Second-order bounds on the quadrupole moment Θ_zz of XeO₃

XeO₃ has three equal bonds from Xe, spaced evenly about the z axis at the polar angle ∠OXez, one of them in the yz plane. It has Xe–O = 1.77 Å and ∠OXez = 68°. Ĥ is the Coulomb Hamiltonian of 8 electrons (42 more are frozen) in 7 orbitals: 8e⁴ 1a₂² 8a₁² of Hartree–Fock (RHF) in def2-TZVP (whose core potential replaces a further 28 electrons, not counted in the labels), and the span of their 3 most occupied MP2 natural virtuals. Its rounded integrals define a finite-basis problem, not the continuum one. Energies are in Eh, with totals counted from E(RHF) = −552.472 Eh. The Fock levels are 8e −0.526, 1a₂ −0.521, 8a₁ −0.485, 9a₁ 0.228 and 9e 0.255. Percentages are uncertified weights of vectors in excitations i → a of the RHF determinant (only the largest are listed).

ψ is the lowest of 254 ¹A′ states (in Cs), and A is the quadrupole moment Θ_zz, ½Σq(3z² − r²) over all charges q, about the centre of nuclear charge (in ea₀²). Operators are projected on these states. Enclose ⟨A⟩ in ψ with a width quadratic in the error of the trial states φ: configuration interaction truncated by excitation rank. A sharp floor under the second level may be used. Bounds are rounded outwards. Widths are taken from the printed bounds; other table entries, intermediate steps and diagnostics use unrounded values.

As exceptions, shares of the width and ratios quoted in the text come from the printed numbers. The bound s on the sine of φ's angle to ψ is rounded up.

The one-electron matrix of A has the rounded eigenvalues 0.99, 2.24, 2.67 (×2), 4.39, 4.47 (×2), and the nuclei and frozen electrons add −23.41. Filling the unrounded ones from either end with 4 pairs gives A₋ = −6.3 ≤ A ≤ A₊ = 8.6. The second ¹A′ level (94% 8a₁ → 9a₁), rounded down, is β = 0.333. A verified Cholesky factorization of Ĥ − β plus a rank-one term proves that only ψ lies below it (this step needs the whole matrix, and is not timed below). Let E and a be the means in φ, r = (Ĥ − E)φ, σ = ‖r‖ and f = (A − a)φ. By Temple and Eckart, the sine of φ's angle to ψ is at most s = σ/√(σ² + (β − E)²).

For x ⊥ φ, subtracting [Ĥ, |x⟩⟨φ| − |φ⟩⟨x|] from A leaves ⟨A⟩ unchanged since ψ is an eigenstate (the hypervirial theorem). In φ, the mean becomes a′ = a − 2⟨r, x⟩ and the spread ρ = ‖f − Kx‖, where K is Ĥ − E projected off φ. Splitting ψ along and across φ then puts ⟨A⟩ between a′ ∓ 2sρ + s²(A∓ − a′ ∓ 2σ‖x‖), and solving Kx ≈ f removes the term linear in s.

CISDTQ has E = −0.0566 and σ = 0.006688, so s = 0.006688/√(0.006688² + 0.3896²) ≈ 0.0172. It has a = 5.51115, ‖f‖ = 1.046 and ⟨r, f⟩ = 3.53×10⁻⁵. On f, K has mean 0.88469 and root mean square 0.96860, so the best multiple is x = (0.88469/0.96860²) f = 0.943 f, with ρ = 1.046×√(1 − (0.88469/0.96860)²) ≈ 0.426. With x minimizing ρ among m vectors f, Kf, …:
m | ms | ρ | ‖x‖ | a′ | 2sρ | lower | upper
0 | – | 1.05 | 0 | 5.51115 | 0.0359 | 5.471 | 5.548
1 | 0.4 | 0.426 | 0.986 | 5.51108 | 0.0146 | 5.492 | 5.527
2 | 1 | 0.223 | 1.47 | 5.51044 | 0.00767 | 5.499 | 5.520
4 | 2 | 0.0407 | 1.76 | 5.51092 | 0.00140 | 5.5060 | 5.5133
8 | 3 | 0.000920 | 1.77 | 5.51090 | 3.16×10⁻⁵ | 5.5073 | 5.5119
16 | 4 | 4.01×10⁻⁷ | 1.77 | 5.51090 | 1.38×10⁻⁸ | 5.5074 | 5.5119

At m = 8 the bounds are 5.51090 − 3.16×10⁻⁵ − 0.000295×(11.81 + 0.024) and 5.51090 + 3.16×10⁻⁵ + 0.000295×(3.09 + 0.024). The two terms in ρ are then 1.4% of the width, against 93% at m = 0. The last x is 81% 8a₁ → 9a₁ and 4.3% 8e 1a₂ → 9a₁ 9e, and its largest contributions to a′ − a are −7.4×10⁻⁵ (8e³ 1a₂ 8a₁ → 9a₁² 9e³), −4.5×10⁻⁵ (8e² 1a₂² 8a₁ → 9a₁² 9e³) and −4.4×10⁻⁵ (8e⁴ 1a₂² → 9a₁² 9e⁴).

Diagonalization gives 5.5109, from which these errors are counted. Each row uses the first m within 15% of its best width, and the last column divides its width by 0.0845, the distance from RHF's 5.5954 to the uncertified true 5.5109 (A₋ or A₊ marks a bound no better than that):
φ | dimension | σ | s | error of a | of the last a′ | width at m = 0 | m used | lower | upper | relative width
RHF | 1 | 0.255 | 0.609 | 0.085 | 0.18 | 7.1 | 0 | 0.4 | 7.5 | 84
CISD | 49 | 0.0623 | 0.159 | 0.012 | 0.0053 | 1.1 | 4 | 5.19 | 5.62 | 5.1
CISDT | 131 | 0.0557 | 0.143 | 0.0073 | 0.0043 | 0.90 | 4 | 5.25 | 5.60 | 4.1
CISDTQ | 218 | 0.00669 | 0.0172 | 0.00028 | 3.9×10⁻⁵ | 0.077 | 8 | 5.5073 | 5.5119 | 0.054
CISDTQ5 | 248 | 0.00410 | 0.0106 | 5.5×10⁻⁵ | 1.6×10⁻⁵ | 0.047 | 8 | 5.5095 | 5.5113 | 0.021

For RHF the commutator gains less than 15%. From CISD to CISDTQ5, s falls 15-fold, the plain width 23-fold and the corrected one 240-fold. The RHF value, 5.59537, is first excluded by CISDTQ, and CISDTQ5 proves that correlation in this space lowers ⟨A⟩ by 0.0840 to 0.0859 ea₀². ⟨A⟩ is positive, as RHF is the first to prove. Of the uncertified shift, −0.085, changes of occupation (chiefly 8e −0.061, 1a₂ −0.026, 8a₁ −0.015, 9a₁ +0.041 and 9e +0.061) supply −0.158. The other 0.073 is off-diagonal, A_pq times the density matrix, with its largest terms from 8a₁–9a₁ (2×0.445×0.0697 ≈ 0.062) and 8e–9e (4×0.0522×0.0536 ≈ 0.011).

Changing ∠OXez from 68°, with new orbitals, CISDTQ5 gives:
∠OXez | RHF | range | s | m | ρ | a′ | lower | upper
55° | 4.464 | [−4.9, 9] | 0.0073 | 8 | 0.0013 | 4.44661 | 4.44609 | 4.44687
75° | 6.021 | [−6.2, 8.5] | 0.017 | 8 | 0.0027 | 5.9543 | 5.9509 | 5.9551
85° | 5.997 | [−5.1, 10] | 0.035 | 8 | 0.013 | 6.019 | 6.003 | 6.025

So ⟨A⟩ rises at each step from 55° to 85°.